N-representability conditions along a potential curve: starting from two C–C π bonds and one C–H σ bond of the molecule C=C1OC=C1C with its C1–H8 bond stretched to 1.25 Å

We compare three geometries.
A. The molecule C₅H₆O (SMILES C=C1OC=C1C, with its heavy atoms numbered from the left), with its C1–H8 bond stretched from 1.08 to 1.25 Å. Bond lengths in Å: C1–C2 1.32; C4–C5 1.34.
B. The molecule C₅H₆O, with its C1–H8 bond stretched from 1.08 to 1.75 Å. Bond lengths in Å: C1–C2 1.32; C4–C5 1.34.
C. The molecule C₅H₆O, with its C1–H8 bond stretched from 1.08 to 2.50 Å. Bond lengths in Å: C1–C2 1.32; C4–C5 1.34.

We keep 6 electrons in 6 localized RHF/6-31G orbitals, and freeze the other 38. Filled in the mean field: 1 = σ(C1–H8), 2 = π(C4–C5), 3 = π(C1–C2). Empty: 4 = π*(C4–C5), 5 = π*(C1–C2), 6 = σ*(C1–H8).

H = Σ h_pq E_pq + ½ Σ (pq|rs)(E_pq E_rs − δ_qr E_ps), where E_pq = a_p†a_q + b_p†b_q, and a and b annihilate up and down electrons. Our bounds are for this finite model, defined by these rounded integrals, with h_pq = h_qp, (pq|rs) = (qp|rs) = (rs|pq) and all others zero. Repulsion integrals under 15 were replaced by their mean field. All energies are in millihartree. H leaves out the nuclear repulsion and the frozen electrons' energy, which change with the geometry, so only the gaps can be compared between geometries. Each integral is given at A/B/C.
h11 = −2253/−1914/−1611, h22 = −1636/−1629/−1620, h33 = −2014/−1968/−1905, h44 = −1300/−1290/−1280, h55 = −1727/−1658/−1605, h66 = −1584/−1614/−1546, h16 = −199/−236/−285, h23 = −64/−65/−65, h24 = 44/44/44, h25 = 76/67/59, h34 = −61/−50/−40, h35 = −73/−51/−15, h45 = −127/−119/−61
(11|11) = 626/505/410, (11|22) = 154/148/139, (11|33) = 361/324/286, (11|44) = 158/151/142, (11|55) = 370/329/287, (11|66) = 602/510/430, (22|22) = 452/453/453, (22|33) = 229/230/229, (22|44) = 457/457/457, (22|55) = 246/246/248, (22|66) = 154/149/145, (33|33) = 452/455/457, (33|44) = 231/231/230, (33|55) = 463/464/465, (33|66) = 360/335/315, (44|44) = 483/483/483, (44|55) = 249/248/249, (44|66) = 158/153/148, (55|55) = 497/497/497, (55|66) = 370/343/319, (66|66) = 624/551/476
(13|13) = 18/0/0, (15|15) = 21/15/0, (16|16) = 160/164/177, (24|24) = 135/135/135, (35|35) = 137/138/138, (56|56) = 16/0/0
(11|25) = −30/−25/−21, (11|34) = 36/30/25, (11|35) = 98/78/60, (11|45) = 18/15/0, (22|16) = 18/23/30, (22|25) = 35/35/35, (22|34) = −34/−34/−33, (22|35) = −52/−52/−53, (22|45) = 0/0/−15, (33|16) = 82/95/113, (33|24) = −22/−22/−22, (33|25) = −36/−36/−37, (33|34) = 36/36/36, (44|16) = 19/24/30, (44|25) = 37/37/37, (44|34) = −36/−36/−36, (44|35) = −50/−50/−49, (55|16) = 89/102/116, (55|24) = −24/−24/−24, (55|25) = −38/−38/−38, (55|34) = 36/36/35, (55|35) = −18/−17/−18, (66|25) = −30/−27/−24, (66|34) = 36/32/29, (66|35) = 98/86/75, (66|45) = 18/16/15
(13|15) = 19/0/0, (13|56) = 15/0/0, (15|56) = 17/0/0, (16|34) = 0/0/15, (16|35) = 37/40/43, (23|24) = −21/−21/−20, (23|35) = −21/−21/−21, (24|45) = 25/25/25, (35|45) = 24/24/23

We want one set of conditions that bounds the energy E of the lowest singlet well at all three geometries. Which are needed where? The variational 2-RDM (two-electron reduced density matrix) lower bound, or bootstrap, is a semidefinite program. Its unknowns are the one- and two-body moments (expectation values), and it minimizes ⟨H⟩ under conditions that the true state meets. The moments that it finds, the minimizer, need not be those of any state. They can be taken real, and averaged over spin rotations and the changes of orbitals' signs that leave H unchanged. We start with the sum rules ⟨N⟩ = 6, ⟨E_pq N⟩ = 6⟨E_pq⟩ and ⟨S²⟩ = 0, and with ⟨O†O⟩ ≥ 0 for every O that removes two electrons (the P condition), adds two (Q) or moves one (G). At each step we try further conditions, going on to larger ones, up to a limit, if none gains much. We shortlist them by their results, and from that list keep the cheapest that lowers the largest gap at least three quarters as much as the best.

For orbital 1, say, α1 = a1†a1, β1 = b1†b1, α1′ = 1 − α1, n1 = E11, m1 = 2 − n1, S1 is its spin, and z1, s1 and d1 project on zero, single and double occupation. Numbers are computed in floating point unless they are called proved. Proved bounds are rounded outwards. Unproved energies and gains can be off by 1 in their last digit, as we round them so that they add up. Working uses the printed numbers, an expectation value given without working uses the unrounded moments, and a 0 may be a small number rounded.

The upper bounds come from trial states. Their main configurations are given as the number of electrons in each orbital, with their weights rounded down.
At A, the lowest singlet eigenvector is at −7409.386, with 222000 91.4%, 220020 3.3%, 202200 3.2%, 022002 1.1%, 121011 0.17%, 200220 0.11%.
At B, the lowest singlet eigenvector is at −6892.934, with 222000 88.3%, 022002 4.2%, 220020 3.2%, 202200 3.1%, 121011 0.20%, 020022 0.17%.
At C, the lowest singlet eigenvector is at −6466.169, with 222000 78.8%, 022002 13.8%, 220020 2.8%, 202200 2.7%, 020022 0.54%, 002202 0.48%.

Step 1. P, Q and G leave gaps of 2.118, 1.861 and 4.616.

We look at A. We show a few of the moments, rounded, in units of 10⁻⁴. We mostly pick ones that differ a lot from the trial state's, or that a test below depends on.
moment | meaning | trial state | minimizer
m1m2 | holes in σ(C1–H8) times holes in π(C4–C5) | 20 | 446
m1n4 | holes in σ(C1–H8) times electrons in π*(C4–C5) | 20 | 448
m1n6 | holes in σ(C1–H8) times electrons in σ*(C1–H8) | 531 | 587
m2n6 | holes in π(C4–C5) times electrons in σ*(C1–H8) | 20 | 444
E53² | a pair from π(C1–C2) to π*(C1–C2) | −3666 | −3747
E61² | a pair from σ(C1–H8) to σ*(C1–H8) | −2247 | −2305
E63² | a pair from π(C1–C2) to σ*(C1–H8) | 43 | 462
Against the trial state, the minimizer changes the terms of H that move no electrons by +4.62. Among the others, it saves most on moving a pair from π(C1–C2) to π*(C1–C2) (−1.11), then a pair from σ(C1–H8) to σ*(C1–H8) (−0.94), then an electron from π(C4–C5) to π*(C1–C2) (−0.92).
With K = n4 + n5 + n6 electrons excited, ⟨K(K − 1)⟩/⟨K⟩ would be 1 for double excitations alone. It is 1.10 in the trial state and 2.12 in the minimizer, whose excitations come in larger bunches.

To find the numbered tests, we scan thousands of simple inequalities at the minimizer, and pick a few that it breaks, favouring short ones with a large estimated gain. For contrast, we sometimes add one that it meets.

Erdahl's T1 condition is ⟨O†O + OO†⟩ ≥ 0 for any sum O of products of three annihilators. The three-body terms cancel.
(1) This tests the amplitude for moving a pair from π(C1–C2) to π*(C1–C2) with the T1 operators u = a1a6b6, v = a1a5b5 and w = a1a3b3, writing (u,v) for ⟨u†v + vu†⟩.
(u,u) = ⟨α1α6β6 + α1′α6′β6′⟩ = ⟨α1′ − α1′α6 − α1′β6 + α6β6⟩ = 152 − 150 − 144 + 141 = −1, which is already impossible
(v,v) = ⟨α1α5β5 + α1′α5′β5′⟩ = ⟨α1′ − α1′α5 − α1′β5 + α5β5⟩ = 152 − 47 − 47 + 380 = 438
(w,w) = ⟨α1α3β3 + α1′α3′β3′⟩ = ⟨1 − α1′ − α3′ − β3′ + α1′α3′ + α1′β3′ + α3′β3′⟩ = 10000 − 152 − 401 − 401 + 46 + 45 + 381 = 9518
(u,v) = ⟨a6†b6†b5a5⟩ = −8
(u,w) = ⟨a6†b6†b3a3⟩ = 231
(v,w) = ⟨a5†b5†b3a3⟩ = −1874
For O = 11u − 4v − w, (O,O) = 121(−1) + 16(438) + 9518 − 88(−8) − 22(231) + 8(−1874) = −2965, which is impossible. The trial state gives 1412.

(2) An orbital that is empty or doubly occupied acts as a spin ½ (Anderson's pseudospin), which adding a pair flips. W = ¼[(n1 − 1)(n2 − 1) − (E12² + E21²)] is a product of the pseudospins of σ(C1–H8) and π(C4–C5). It is ¼ or −¾ if neither is singly occupied, and otherwise 0. So W ≤ ¼(1 − s2).
⟨¼(1 − s2) − W⟩ = ⟨¼ m1 + ½ z2 − ¼ m1m2 + ½ E21²⟩ = ¼(303) + ½(361) − ¼(446) + ½(0) ≈ 145, so it holds. The trial state gives 242.

We look at B.
moment | meaning | trial state | minimizer
z1 | σ(C1–H8) empty | 459 | 478
m2m3 | holes in π(C4–C5) times holes in π(C1–C2) | 62 | 451
m2n5 | holes in π(C4–C5) times electrons in π*(C1–C2) | 83 | 490
S1·S3 | spin correlation of σ(C1–H8) and π(C1–C2) | −1 | −12
E61E53 | electrons from σ(C1–H8) to σ*(C1–H8) and from π(C1–C2) to π*(C1–C2) | −925 | −1145
Against the trial state, the minimizer changes the terms of H that move no electrons by +4.16. Among the others, it saves most on moving two electrons from σ(C1–H8) and π(C1–C2) to π*(C1–C2) and σ*(C1–H8) (−1.76), then an electron from π(C4–C5) to π*(C1–C2) (−0.96), then an electron from π(C1–C2) to π*(C4–C5) (−0.87).
⟨K(K − 1)⟩/⟨K⟩ is 1.61, against 1.16 in the trial state.

(3) W = 3 S1·S6 + S1·S3 vanishes unless σ(C1–H8) has an unpaired electron. If only orbital 6 has one too, W ≥ −9/4, and if only 3 has, W ≥ −¾. If both have, W is 1 in the quartet and −1 ± ½√7 in the doublets. So, rounding down, W ≥ −(19/8) s1.
⟨(19/8) s1 + 3 S1·S6 + S1·S3⟩ = (19/8)(15) + 3(−16) + (−12) ≈ −24.4, which is impossible. The trial state gives 2.2.

We look at C.
moment | meaning | trial state | minimizer
m1n5 | holes in σ(C1–H8) times electrons in π*(C1–C2) | 259 | 677
m2m3 | holes in π(C4–C5) times holes in π(C1–C2) | 60 | 693
n4n5 | electrons in π*(C4–C5) times electrons in π*(C1–C2) | 61 | 695
E54m1 | an electron from π*(C4–C5) to π*(C1–C2), times holes in σ(C1–H8) | 38 | −567
E61E53 | electrons from σ(C1–H8) to σ*(C1–H8) and from π(C1–C2) to π*(C1–C2) | −810 | −1159
Against the trial state, the minimizer changes the terms of H that move no electrons by +8.31. Among the others, it saves most on moving two electrons from σ(C1–H8) and π(C1–C2) to π*(C1–C2) and σ*(C1–H8) (−3.00), then two electrons from σ(C1–H8) and π(C1–C2) to π*(C4–C5) and σ*(C1–H8) (−2.56), then a pair from π(C4–C5) to π*(C4–C5) (−2.13).
⟨K(K − 1)⟩/⟨K⟩ is 1.91, against 1.22 in the trial state.

T2 is like T1, but for products of a creator followed by two annihilators.
(4) This tests the amplitude for moving an electron from π*(C4–C5) to π*(C1–C2) with the T2 operators u = b4†a1a4, v = b4†a1a5 and w = b5†a1a4.
(u,u) = ⟨α1α4β4′ + α1′α4′β4⟩ = ⟨α4 − α1′α4 + α1′β4 − α4β4⟩ = 387 − 210 + 212 − 372 = 17
(v,v) = ⟨α1β4′α5 + α1′β4α5′⟩ = ⟨α5 + α1′β4 − α1′α5 − β4α5⟩ = 417 + 212 − 168 − 174 = 287
(w,w) = ⟨α1α4β5′ + α1′α4′β5⟩ = ⟨α4 − α1′α4 + α1′β5 − α4β5⟩ = 387 − 210 + 170 − 174 = 173
(u,v) = ⟨a5†a4 − a5†a4α1′ − a5†a4β4⟩ = 60 − (−142) − 12 = 190
(u,w) = ⟨b5†b4α1′ − b5†b4α4⟩ = −142 − 12 = −154
(v,w) = ⟨−a5†b5†b4a4⟩ = 38
For O = 3u − v + w, (O,O) = 9(17) + 287 + 173 − 6(190) + 6(−154) − 2(38) = −1527, which is impossible. The trial state gives 521. Mixing in 1527/2048 ≈ 75% of the trial state would repair it, so alone it can close at most that much of the gap.

(5) This tests the amplitude for moving an electron from π*(C4–C5) to π*(C1–C2) with the T1 operators u = a1a3b5 and v = a1a3b4.
(u,u) = ⟨α1α3β5 + α1′α3′β5′⟩ = ⟨β5 + α1′α3′ − α1′β5 − α3′β5⟩ = 417 + 146 − 170 − 384 = 9
(v,v) = ⟨α1α3β4 + α1′α3′β4′⟩ = ⟨β4 + α1′α3′ − α1′β4 − α3′β4⟩ = 387 + 146 − 212 − 177 = 144
(u,v) = ⟨b5†b4 − b5†b4α1′ − b5†b4α3′⟩ = 60 − (−142) − 4 = 198
For O = 3u − 2v, (O,O) = 9(9) + 4(144) − 12(198) = −1719, which is impossible. The trial state gives 1351. So alone it can close at most 1719/3070 ≈ 56% of the gap.

T2′ extends T2 by letting each of its two squares add its own single annihilators, on any of the same orbitals, to O. Braces limit O to some orbitals. Three sets in braces give the orbitals for each of O's three factors. Doublet or quartet limits O to that spin. We can ask that a few orbitals have a positive reduced density matrix, with only the electron numbers and spins that the other orbitals can complete. Its higher moments are new unknowns, shared with any other condition on those orbitals.
A condition's cost is its number of Lagrange multipliers: one for an equation or inequality, and r(r + 1)/2 for each spin block with r rows, which makes 2034 for P, Q and G. Its gain is the rise in the bound when we add it and solve again.
To search for good orbitals for a type of condition, we estimate the gains of many choices at one geometry, solve with up to three of the most promising, and list the best at that geometry. Other candidates may just take the orbitals of a numbered test. In all we solve with 16 conditions, and list 12.
condition | cost | gain at A | gain at B | gain at C | largest gap
(4) alone | 1 | 0.000 | 0.000 | 0.880 | 3.736
(5) alone | 1 | 0.000 | 0.000 | 0.356 | 4.260
T2 on {4,5} | 39 | 0.011 | 0.019 | 0.091 | 4.525
T1 on {1}{3,5,6}{3,5,6} | 51 | 0.371 | 0.270 | 0.023 | 4.593
T2′ on {1,6} | 81 | 0.005 | 0.021 | 0.000 | 4.616
T2′ on {4,5} | 81 | 0.011 | 0.019 | 0.094 | 4.522
density matrix of {1,5,6} | 105 | 0.657 | 0.379 | 0.148 | 4.468
density matrix of {1,3,6} | 105 | 0.587 | 0.340 | 0.093 | 4.523
(4) for every choice of orbitals | 120 | 0.000 | 0.000 | 0.886 | 3.730
quartet T1 | 210 | 0.175 | 0.179 | 1.730 | 2.886
T1 on {1,3,4,5} | 220 | 0.040 | 0.080 | 0.498 | 4.118
density matrices of {1,4,5}, {2,4,5} and {4,5,6} | 315 | 0.382 | 0.379 | 2.084 | 2.532
We keep quartet T1, and the gaps become 1.943, 1.682 and 2.886.

Step 2. The largest gap is at C.
moment | meaning | trial state | minimizer
m1n4 | holes in σ(C1–H8) times electrons in π*(C4–C5) | 213 | 612
m1n6 | holes in σ(C1–H8) times electrons in σ*(C1–H8) | 6016 | 6057
m2m3 | holes in π(C4–C5) times holes in π(C1–C2) | 60 | 651
m3n4 | holes in π(C1–C2) times electrons in π*(C4–C5) | 80 | 684
E61E53 | electrons from σ(C1–H8) to σ*(C1–H8) and from π(C1–C2) to π*(C1–C2) | −810 | −1205
⟨K(K − 1)⟩/⟨K⟩ is 1.62, against 1.22 in the trial state.

(6) This tests the amplitude for moving an electron from π*(C4–C5) to π*(C1–C2) with the T1 operators u = a1b4a6, v = b1a5a6 and w = a1a3b6.
(u,u) = ⟨α1β4α6 + α1′β4′α6′⟩ = ⟨α1′ − α1′β4 − α1′α6 + β4α6⟩ = 1523 − 153 − 1523 + 157 = 4
(v,v) = ⟨β1α5α6 + β1′α5′α6′⟩ = ⟨β1′ − β1′α5 − β1′α6 + α5α6⟩ = 1523 − 65 − 1505 + 66 = 19
(w,w) = ⟨α1α3β6 + α1′α3′β6′⟩ = ⟨β6 + α1′α3′ − α1′β6 − α3′β6⟩ = 1534 + 68 − 1505 − 69 = 28
(u,v) = ⟨−a5†b1†b4a1⟩ = −40
(u,w) = ⟨−a6†b4†b6a3⟩ = 40
(v,w) = 0
For O = 4u + 3v − 2w, (O,O) = 16(4) + 9(19) + 4(28) + 24(−40) − 16(40) − 12(0) = −1253, which is impossible. The trial state gives 138.

(7) X = n6 − m1, the electrons in σ(C1–H8) and σ*(C1–H8) less 2, takes integer values, so X² ≥ X.
⟨X⟩ = ⟨n6 − m1⟩ = 3067 − 3046 = 21
⟨X²⟩ = ⟨m1 + n6 + 2 z1 + 2 d6 − 2 m1n6⟩ = 3046 + 3067 + 2(1504) + 2(1502) − 2(6057) = 11
⟨½X(X − 1)⟩ = ½(11) − ½(21) = −5, which is impossible. The trial state gives 0.

We solve with 17 conditions, and list 10.
condition | cost | gain at A | gain at B | gain at C | largest gap
(6) alone | 1 | 0.000 | 0.000 | 0.090 | 2.796
(7) alone | 1 | 0.000 | 0.000 | 0.032 | 2.854
(6) with any coefficients | 6 | 0.004 | 0.002 | 0.107 | 2.779
density matrix of {1,6} | 15 | 0.020 | 0.089 | 0.054 | 2.832
T2′ on {4,5} | 81 | 0.000 | 0.000 | 0.005 | 2.881
density matrix of {2,4,5} | 105 | 0.345 | 0.352 | 0.793 | 2.093
T1 on {2,5}{3,4}{2,4,5} | 115 | 0.334 | 0.292 | 0.556 | 2.330
T1 on {1,6}{1,3,5}{3,5,6} | 181 | 1.004 | 0.416 | 0.047 | 2.839
density matrices of {1,3,6}, {1,5,6} and {2,3,5} | 315 | 1.064 | 0.767 | 0.649 | 2.237
density matrices of {2,3,4}, {2,4,5} and {3,4,5} | 315 | 0.440 | 0.463 | 1.013 | 1.873
We keep the density matrix of {2,4,5}, and the gaps become 1.598, 1.330 and 2.093.

Step 3. The largest gap is at C.
moment | meaning | trial state | minimizer
m1n4 | holes in σ(C1–H8) times electrons in π*(C4–C5) | 213 | 796
m2n6 | holes in π(C4–C5) times electrons in σ*(C1–H8) | 210 | 796
n4n6 | electrons in π*(C4–C5) times electrons in σ*(C1–H8) | 213 | 798
E51E14 | electrons from σ(C1–H8) to π*(C1–C2) and from π*(C4–C5) to σ(C1–H8) | 19 | 99
E61E53 | electrons from σ(C1–H8) to σ*(C1–H8) and from π(C1–C2) to π*(C1–C2) | −810 | −1211
⟨K(K − 1)⟩/⟨K⟩ is 1.49, against 1.22 in the trial state.

(8) This tests the amplitude for moving an electron from π*(C4–C5) to π*(C1–C2) with the T1 operators u = a1b5a6, v = b1a4a6 and w = a1a5b6.
(u,u) = ⟨α1β5α6 + α1′β5′α6′⟩ = ⟨α1′ − α1′β5 − α1′α6 + β5α6⟩ = 1521 − 67 − 1521 + 65 = −2, which is already impossible
(v,v) = ⟨β1α4α6 + β1′α4′α6′⟩ = ⟨β1′ − β1′α4 − β1′α6 + α4α6⟩ = 1521 − 199 − 1507 + 199 = 14
(w,w) = ⟨α1α5β6 + α1′α5′β6′⟩ = ⟨α1′ − α1′α5 − α1′β6 + α5β6⟩ = 1521 − 60 − 1507 + 65 = 19
(u,v) = ⟨−a1†b5†b1a4⟩ = −45
(u,w) = ⟨−a5†b6†b5a6⟩ = −4
(v,w) = 0
For O = 3u + 2v + w, (O,O) = 9(−2) + 4(14) + 19 + 12(−45) + 6(−4) + 4(0) = −507, which is impossible. The trial state gives 53.

(9) This tests the amplitude for moving an electron from π*(C4–C5) to π*(C1–C2) with the T2 operators u = b1†a1b4 and v = b1†a1b5.
(u,u) = ⟨α1β1′β4 + α1′β1β4′⟩ = ⟨α1′ − α1′β1′ − α1′β4 + β1′β4⟩ = 1521 − 1506 − 199 + 199 = 15
(v,v) = ⟨α1β1′β5 + α1′β1β5′⟩ = ⟨α1′ − α1′β1′ − α1′β5 + β1′β5⟩ = 1521 − 1506 − 67 + 60 = 8
(u,v) = ⟨−b5†b4α1′ + b5†b4β1′⟩ = −(−40) + 5 = 45
For O = u − v, (O,O) = 15 + 8 − 2(45) = −67, which is impossible. The trial state gives 21.2.

We solve with 27 conditions, and list 11. From a long list like this one we also drop some at random, but never the best of all at that geometry.
condition | cost | gain at A | gain at B | gain at C | largest gap
(9) with any coefficients | 3 | 0.000 | 0.000 | 0.072 | 2.021
T1 on {1}{6}{4,5} | 13 | 0.005 | 0.018 | 0.118 | 1.975
T2′ on {2,3} | 81 | 0.000 | 0.000 | 0.001 | 2.092
density matrix of {1,5,6} | 105 | 0.804 | 0.499 | 0.031 | 2.062
T1 on {1,4,5,6} | 220 | 0.388 | 0.333 | 0.134 | 1.959
density matrices of {1,2,6}, {1,4,5} and {4,5,6} | 315 | 0.027 | 0.098 | 0.145 | 1.948
T2′ on {1,3}†{1,4,6}{1,5,6} | 819 | 0.580 | 0.283 | 0.508 | 1.585
T1 on {1,3,4,5,6} | 875 | 1.119 | 0.538 | 0.513 | 1.580
T2 on {1,2,3,6}†{1,5}{1,3,4,6} | 2236 | 0.924 | 0.380 | 0.371 | 1.722
all of T1 | 2695 | 1.361 | 0.845 | 0.912 | 1.181
quartet T2 on {1,2,3,4,5}†{1,3,4,5,6}{2,3,4,5,6} | 2850 | 1.254 | 0.694 | 0.747 | 1.346
We keep all of T1, and the gaps become 0.237, 0.485 and 1.181.

Step 4. The largest gap is at C.
moment | meaning | trial state | minimizer
m1m3 | holes in σ(C1–H8) times holes in π(C1–C2) | 261 | 69
m1n5 | holes in σ(C1–H8) times electrons in π*(C1–C2) | 259 | 67
n5n6 | electrons in π*(C1–C2) times electrons in σ*(C1–H8) | 259 | 68
E61E43 | electrons from σ(C1–H8) to σ*(C1–H8) and from π(C1–C2) to π*(C4–C5) | −360 | −588
E61E53 | electrons from σ(C1–H8) to σ*(C1–H8) and from π(C1–C2) to π*(C1–C2) | −810 | −990

We solve with 7 conditions, and list 4.
condition | cost | gain at A | gain at B | gain at C | largest gap
density matrix of {1,3,5,6} | 860 | 0.068 | 0.228 | 0.343 | 0.838
T2′ on {1,3,5,6} | 2928 | 0.049 | 0.162 | 0.291 | 0.890
T2′ on {1,3,4,5,6} | 10455 | 0.095 | 0.232 | 0.673 | 0.508
T2 on {1,2,3,4,5,6}†{1,3,6}{2,4,5,6} | 11802 | 0.050 | 0.106 | 0.555 | 0.626
We keep T2′ on {1,3,4,5,6}, and the gaps become 0.142, 0.253 and 0.508.

The non-parallelity error, the largest gap less the smallest, has gone from 2.755 to 0.366. For comparison, P, Q and G would leave 0.274, 0.549 and 1.338 with all of T1 at a cost of 2695, or 0.021, 0.084 and 0.207 with all of T2′ at a cost of 30201.

For the conditions that we kept, the Lagrange multipliers write H as a constant plus terms with nonnegative expectation values (a sum-of-squares certificate, too long to print). Rounding them and the trial states, checking in exact arithmetic and rounding the result outwards proves −7409.528 ≤ E(A) ≤ −7409.385, −6893.187 ≤ E(B) ≤ −6892.933 and −6466.677 ≤ E(C) ≤ −6466.168.
Evaluating the certificate in the trial state shows where the remaining gap at C is, rounded so as to add up: 0.016 in P, 0.020 in Q, 0.192 in G, 0.011 in quartet T1, 0.030 in the density matrix of {2,4,5}, 0.093 in all of T1 and 0.146 in T2′ on {1,3,4,5,6}.